Building the Kantorovich potential of four atoms on 10 sites of a triangular lattice

A finite lattice model has four atoms, at most one per site. Along two unit vectors at 60°, the sites are A (2,0), B (3,0), C (0,1), D (1,1), E (2,1), F (3,1), G (0,2), H (1,2), J (2,2), K (1,3):

     A B
  C D E F
   G H J
      K

The soft-core pair energy 100/(1 + r⁶/8) is rounded to w = 89, 23, 11, 2, 1 at squared distances r² = 1, 3, 4, 7, 9. The mean occupations are ρ = A 0.4, B 0.2, C 0.4, D 0.6, E 0.2, F 0.6, G 0.6, H 0.2, J 0.4, K 0.4. A plan is a mixture of configurations (lists of occupied sites) with these means, and V is the least mean repulsion of any plan. No quantum state with these occupations has less.

The pair energies are
   B  C  D  E  F  G  H  J  K
A 89 23 89 89 23 11 23 11  2
B     2 23 89 89  2 11 23  2
C       89 11  1 89 23  2  2
D          89 11 89 89 23 11
E             89 23 89 89 23
F                 2 23 89 11
G                   89 11 23
H                      89 89
J                         89

Given any potential u on the sites, call a configuration's repulsion minus its sum of u its net energy. If c is the lowest of the 210 net energies, averaging gives V ≥ c + Σ u_i ρ_i. Start from the Hartree potential Σ_{j≠i} w_ij ρ_j, rounded: u = A 128, B 135, C 125, D 185, E 241, F 98, G 131, H 230, J 155, K 87. The lowest is BCEH, with c = 225 − 135 − 125 − 241 − 230 = −506, so V ≥ −506 + 567.6 = 61.6.

If every lowest configuration has at most k atoms in a set S, but ρ(S) > k, raising u on S by δ gains δ(ρ(S) − k), until a fuller configuration ties. Each step scans many sets for an S with a large gain. It lists the configurations that are lowest, then one that ties with them soonest and its present net energy. A site written twice counts double, and is raised by 2δ.
1. S = DFK has ρ = 1.6 but gets none from BCEH. ACFH has 1 there, at 116 − 128 − 125 − 98 − 230 = −465, so δ = 41. Now u = (128, 135, 125, 226, 241, 139, 131, 230, 155, 128), c = −506, V ≥ 127.2.
2. S = G has ρ = 0.6 but gets none from ACFH, BCEH. DFGK has 1 there, at 147 − 226 − 139 − 131 − 128 = −477, so δ = 29. Now u = (128, 135, 125, 226, 241, 139, 160, 230, 155, 128), c = −506, V ≥ 144.6.
3. S = ACDEFGJ has ρ = 3.2 but gets at most 3 from ACFH, BCEH, DFGK. DEFG has 4 there, at 303 − 226 − 241 − 139 − 160 = −463, so δ = 43. Now u = (171, 135, 168, 269, 284, 182, 203, 230, 198, 128), c = −635, V ≥ 153.2.
4. S = AJK has ρ = 1.2 but gets at most 1 from ACFH, DEFG, DFGK. AEGJ has 2 there, at 234 − 171 − 284 − 203 − 198 = −622, so δ = 13. Now u = (184, 135, 168, 269, 284, 182, 203, 230, 211, 141), c = −648, V ≥ 155.8.
5. S = ACDJK has ρ = 2.2 but gets 2 from ACFH, AEGJ, DFGK. CDEK has 3 there, at 225 − 168 − 269 − 284 − 141 = −637, so δ = 11. Now u = (195, 135, 179, 280, 284, 182, 203, 230, 222, 152), c = −670, V ≥ 158.
6. S = B has ρ = 0.2 but gets none from ACFH, AEGJ, CDEK, DFGK. BDGJ has 1 there, at 171 − 135 − 280 − 203 − 222 = −669, so δ = 1. Now u = (195, 136, 179, 280, 284, 182, 203, 230, 222, 152), c = −670, V ≥ 158.2.
7. S = CFJJK has ρ = 2.2 but gets 2 from ACFH, AEGJ, BDGJ, CDEK, DFGK. CDFK has 3 there, at 125 − 179 − 280 − 182 − 152 = −668, so δ = 2. Now u = (195, 136, 181, 280, 284, 184, 203, 230, 226, 154), c = −674, V ≥ 158.6.

The lowest configurations can now be mixed into ρ, and such a plan attains the bound:
probability | configuration | repulsion | sum of u
0.2 | ACFH | 23 + 23 + 23 + 1 + 23 + 23 = 116 | 790
0.2 | AEGJ | 89 + 11 + 11 + 23 + 89 + 11 = 234 | 908
0.2 | BDGJ | 23 + 2 + 23 + 89 + 23 + 11 = 171 | 845
0.2 | CDFK | 89 + 1 + 2 + 11 + 11 + 11 = 125 | 799
0.2 | DFGK | 11 + 89 + 11 + 2 + 11 + 23 = 147 | 821
Hence V = 0.2·116 + 0.2·234 + 0.2·171 + 0.2·125 + 0.2·147 = 158.6, which is 125.2 below the mean field, Σ_{i<j} w_ij ρ_i ρ_j = 283.8. Relative to that 125.2, the gap was 77% initially, 11% after step 2, 2.2% after step 4 and 0.32% after step 6.

An error in the potential leaves the bound valid, at this price:
change | a lowest configuration | change in c | change in Σ u_i ρ_i | loss
u_D + 5 | BDGJ | −5 | 3 | 2
u_D − 5 | ACFH | 0 | −3 | 3
u_G + 5 | AEGJ | −5 | 3 | 2
u_G − 5 | ACFH | 0 | −3 | 3
u_C + 5 | ACFH | −5 | 2 | 3
u_C − 5 | AEGJ | 0 | −2 | 2
u_K + 5 | CDEK | −5 | 2 | 3
u_K − 5 | ACFH | 0 | −2 | 2